Frustrating spins 1/2 on a polyhedron of 8 triangles, 2 quadrilaterals and 2 pentagons

All 11 sites have spin s = 1/2. H = Σ J Sᵢ·Sⱼ over 21 bonds:
J = 3 on 2–3, 3–4, 3–5, 3–9, 5–10, 6–10, 8–10, 9–10
J = 2 on 1–2, 1–4, 3–11, 6–7, 7–8, 10–11
J = x on 1–7, 2–9, 4–5, 5–6, 5–11, 8–9, 9–11
As x rises from 0, bound the first point x* at which the ground state's total spin changes.

Bounds are rounded outwards (lower ones down, upper ones up), and the intercepts and slopes of the states' lines are rounded up. Percentages come from the printed bounds.

Write H = A + xB. For x ≤ 0, Lieb–Mattis applies to the sublattices {1,3,7,10} and {2,4,5,6,8,9,11}, of spins 4×1/2 = 2 and 7×1/2 = 7/2, so S = 3/2. Let E be the lowest energy with S = 3/2, and F that of the other 5 sectors. Certified diagonalization (<0.1 s) gives, at x = 0:
S | multiplets | energy ≥ | slope ⟨B⟩ ≤
1/2 | 132 | −11.824 | 0.616
3/2 | 165 | −13.328 | 1.360
5/2 | 110 | −10.777 | 1.645
7/2 | 44 | −8.031 | 1.689
9/2 | 10 | −0.368 | 1.692
The one sector left out has energy ≥ 8.999.

Split B into solvable pieces, with S(…) summing spins:
  S₅·S(4,6,11) ≥ −(1/2)×(3/2 + 1) = −1.25; likewise S₉·S(2,8,11)
  S₁·S₇ ≥ −(1/2)×(1/2 + 1) = −0.75
So B ≥ −2×1.25 − 0.75 = −3.25. By Weyl, F ≥ −11.824 − 3.25x while E's state at x = 0 gives E ≤ −13.327 + 1.36x, so x* ≥ 1.503/4.61 ≥ 0.326.

E and F are concave, so they lie above their chords and below their states' lines ⟨A⟩ + x⟨B⟩. The spin holds while one of E's lines is under F's chords, and has changed once one of F's lines is under E's chords. A coarse scan first finds the spin changed at x = 2, so start there.
x = 2: E ≥ −11.18 with line −12.48 + 0.651x, and F ≥ −12.852 (S = 1/2) with line −10.552 − 1.149x.
  −13.327 + 1.36x minus F's chord is −1.503 at 0 and 2.245 at 2, so x* ≥ 2×1.503/3.748 ≥ 0.80.
  −10.552 − 1.149x minus E's chord is 2.776 at 0 and −1.67 at 2, so x* ≤ 2×2.776/4.446 ≤ 1.25.
x = 1: E ≥ −12.086 with line −13.186 + 1.102x, and F ≥ −11.904 (S = 1/2) with line −11.19 − 0.713x.
  [0, 1] is safe: at worst, at 1, −12.084 < −11.904.
  −13.186 + 1.102x minus F's chord is −0.18 at 1 and 1.87 at 2, so x* ≥ 1 + 1×0.18/2.05 ≥ 1.087.
  −11.19 − 0.713x minus E's chord is 0.183 at 1 and −1.436 at 2, so x* ≤ 1 + 1×0.183/1.619 ≤ 1.114.
x = 1.13: E ≥ −11.945 with line −13.14 + 1.0577x, and F ≥ −12.0017 (S = 1/2) with line −11.1132 − 0.7861x.
  −13.14 + 1.0577x minus F's chord is −0.1783 at 1 and 0.056901 at 1.13, so x* ≥ 1 + 0.13×0.1783/0.235201 ≥ 1.0985.
  −11.1132 − 0.7861x minus E's chord is 0.1867 at 1 and −0.056493 at 1.13, so x* ≤ 1 + 0.13×0.1867/0.243193 ≤ 1.0999.

So 1.0985 ≤ x* ≤ 1.0999. The width is 0.13% of the lower end, and Weyl's bound reached 30% of that end. To first order in x, S = 1/2 would cross at (−11.824 + 13.328)/(1.36 − 0.616) ≈ 2.02. Classical spins start to cant near 0.681. Further diagonalization finds a ground state with S = 1/2 at x = 1.11, 2, 3, 4, 6, 10 and 20.